An infinite staggered square bilayer of Hg, with a cell of 6.2 bohr and model ions

The sheet has two perpendicular axes of 6.2 bohr, and each cell holds Hg at (0, 0, 2.15), (1/2, 1/2, −2.15), given as two fractions of those axes and a height z in bohr. The atoms are clamped model ions, with Z = 2, r_c = 1 for Hg. They repel as point charges, and attract an electron by −Z[erf(2r/r_c + 2) + erf(2r/r_c − 2)]/2r. Electrons, N = 4 per cell, move in all of three-dimensional space with kinetic energy p²/2 and repulsion 1/r (atomic units). Bound the ground-state energy per cell, e, in the limit of large periodic supercells. Then do the same for a second geometry (buckled honeycomb sheet), with N = 4. That sheet has two axes of 8.8 bohr at 120°, and each cell holds Hg at ±(1/3, 2/3, 1.15), given as two fractions of those axes and a height z in bohr.

Bounds are rounded outwards (lower ones down, upper ones up). Gaps, percentages and bounds on energy differences come from the printed numbers.

From below. Replace the repulsion by erf(r/s)/r with s = 2.6, which is smaller and has a positive Fourier transform. Its energy then lies above its tangent at any reference charge (Onsager). Neutralize each ion by Gaussian clouds ∝ exp(−r²/w²), with the charges 1.1 (w = 2) + 0.9 (w = 2.1). The electrons become independent, and a cloud of charge q adds q erf(r/√(w² + s²))/r to its ion's potential, which makes it short-ranged:

r | 0.8 | 2 | 3 | 5 | 7
Hg | −0.045 | −0.39 | −0.13 | −0.013 | −0.00079

The constants per cell are −N/(s√π) = −0.8680 for the electrons' self-energy, −1.1606 for the clouds', and 0.1319 from the leftover repulsions Σqq′ erfc(d/√(w² + w′² + s²))/d between sites at distance d. They come from these pairs, at unrounded d:

pair | d | number per cell | energy
Hg–Hg | 6.141 | 4 | 0.0666
Hg–Hg | 6.200 | 4 | 0.0624
Hg–Hg | 8.768 | 4 | 0.0026
Hg–Hg | 10.70 | 8 | 0.0003
others | – | – | 1×10⁻⁵

Neumann walls can only lower the levels, so cut space at a centred slab of thickness 16. Outside it the potential exceeds −0.0048, so nothing there lies below the Fermi level, −0.0702. Each screened ion's potential is negative from the walls on, so adding its mirror images lowers the potential inside and makes it periodic. Those bands are certified with 1197 cosine and plane waves, where a Schur complement for the others costs 0.00020 (partly a fixed safety margin on the levels), and on 144 k-points, where concavity in k costs 0.0071. With both allowances they sum to at least −0.6807, and the occupied ones, with all but the farthest waves' part of that complement, are:

band | near k = 0 | sampled range | electrons | energy
1 | −0.287 | −0.287 to −0.089 | 2 | −0.4166
2 | −0.174 | −0.174 to −0.070 | 2 | −0.2569
The energies total −0.6735. Concavity, the farthest waves and rounding take off another 0.0072.

From above. Take Bloch orbitals that vanish on the walls (1128 waves, periodic parts frozen around each of 36 k-points). Confining the electric field to the slab can only raise its energy (Thomson), which bounds the electrostatics by an Ewald sum over mirror images, whose cores only repel. The freezing damps exchange at separation r by no more than a factor 1 − (r/20)², and what lies beyond is negative and dropped.

trial state | kinetic | ions and Hartree ≤ | exchange ≤ | e ≤ | time
unpolarized | 0.6948 | −1.9021 | −0.7084 | −1.915 | 6 s

The lower bound depends on the clouds as follows, each with its own s. The sums list the three constants in the order above, and gaps are relative to the trial state's exchange energy.

clouds | s | constants + bands | e ≥ | gap to −1.915, over 0.7084 | time
points (w = 0) | 3.1 | −0.7280 − 1.4560 + 0.0254 − 0.5078 | −2.667 | 106% | 3 s
2 (w = 2.1) | 2.6 | −0.8680 − 1.1435 + 0.1438 − 0.7097 | −2.578 | 94% | 3 s
1.1 (w = 2) + 0.9 (w = 2.1) | 2.6 | −0.8680 − 1.1606 + 0.1319 − 0.6807 | −2.578 | 94% | 3 s

At fixed clouds, s trades two losses, measured here in the best trial state: the dropped repulsion erfc(r/s)/r, mirror images included, and the energy of the density's fluctuations about its mean.

s | dropped repulsion | fluctuations | constants + bands | e ≥
1.2 | 0.0605 | 1.23 | −1.8806 − 1.4416 + 0.0279 − 0.0834 | −3.378
1.8 | 0.137 | 0.652 | −1.2538 − 1.3250 + 0.0548 − 0.2335 | −2.758
2.6 | 0.292 | 0.341 | −0.8680 − 1.1606 + 0.1319 − 0.6807 | −2.578
3.2 | 0.450 | 0.230 | −0.7052 − 1.0464 + 0.2324 − 1.1187 | −2.638
3.9 | 0.680 | 0.155 | −0.5787 − 0.9296 + 0.4007 − 1.7179 | −2.826

The walls can also be moved in. The spreads are the electrons' uncertified rms z.

slab | potential outside ≥ | e ≥ (Neumann) | spread | e ≤ (Dirichlet) | spread
11 | −0.11 | −2.646 | some at the floor | −1.841 | 2.38
14 | −0.018 | −2.583 | 2.57 | −1.908 | 2.58
16 | −0.0048 | −2.578 | 2.52 | −1.915 | 2.63

So −2.578 ≤ e ≤ −1.915, a gap of 0.166 per electron. Per cell it is 94% of the trial exchange energy and 35% of the upper bound's size. Narrowing the slab to 11 costs 0.068 below and 0.074 above, and there the proved floor outside, which is not sharp, limits the Fermi level. At s = 2.6 the two losses make up 44.0% and 51.4% of the gap, and the band sum's allowances 1.1%, which leaves 3.5% for the rest.

The second sheet. With s = 2.8 and the clouds 2 (w = 2.1), the pair terms include 0.1147 from 3 Hg–Hg at 5.577, 0.0063 from 6 Hg–Hg at 8.800 and 0.0004 from 3 Hg–Hg at 10.42. In a slab of 14, the floor outside is −0.0066 and the bands fill to −0.101:

band | near k = 0 | sampled range | electrons | energy
1 | −0.263 | −0.263 to −0.194 | 2 | −0.4539
2 | −0.101 | −0.173 to −0.101 | 2 | −0.2745
The energies total −0.7284. Concavity, the farthest waves and rounding take off another 0.0046.

trial state | kinetic | ions and Hartree ≤ | exchange ≤ | e ≤ | time
unpolarized | 0.6802 | −1.8980 | −0.7019 | −1.919 | 4 s

clouds | s | constants + bands | e ≥ | gap to −1.919, over 0.7019 | time
points (w = 0) | 3.3 | −0.6839 − 1.3677 + 0.0367 − 0.5927 | −2.608 | 98% | 13 s
2 (w = 2.1) | 2.8 | −0.8060 − 1.1058 + 0.1214 − 0.7330 | −2.524 | 86% | 18 s
1.1 (w = 2.1) + 0.9 (w = 2.2) | 2.8 | −0.8060 − 1.0933 + 0.1282 − 0.7524 | −2.524 | 86% | 14 s

s | dropped repulsion | fluctuations | constants + bands | e ≥
1.3 | 0.0660 | 1.09 | −1.7360 − 1.3922 + 0.0326 − 0.1049 | −3.201
2 | 0.150 | 0.548 | −1.1284 − 1.2606 + 0.0608 − 0.3227 | −2.651
2.8 | 0.281 | 0.297 | −0.8060 − 1.1058 + 0.1214 − 0.7330 | −2.524
3.5 | 0.423 | 0.192 | −0.6448 − 0.9833 + 0.2044 − 1.1507 | −2.575
4.2 | 0.589 | 0.133 | −0.5373 − 0.8774 + 0.3170 − 1.6030 | −2.701

slab | potential outside ≥ | e ≥ (Neumann) | spread | e ≤ (Dirichlet) | spread
9 | −0.12 | −2.597 | 2.06 | −1.843 | 1.62
12 | −0.023 | −2.530 | 1.92 | −1.910 | 1.87
14 | −0.0066 | −2.524 | 1.88 | −1.919 | 1.94

So −2.524 ≤ e ≤ −1.919, a gap of 0.151 per electron. Per atom, the second energy minus the first lies between −0.305 and 0.330, though the upper bounds alone differ by −0.002.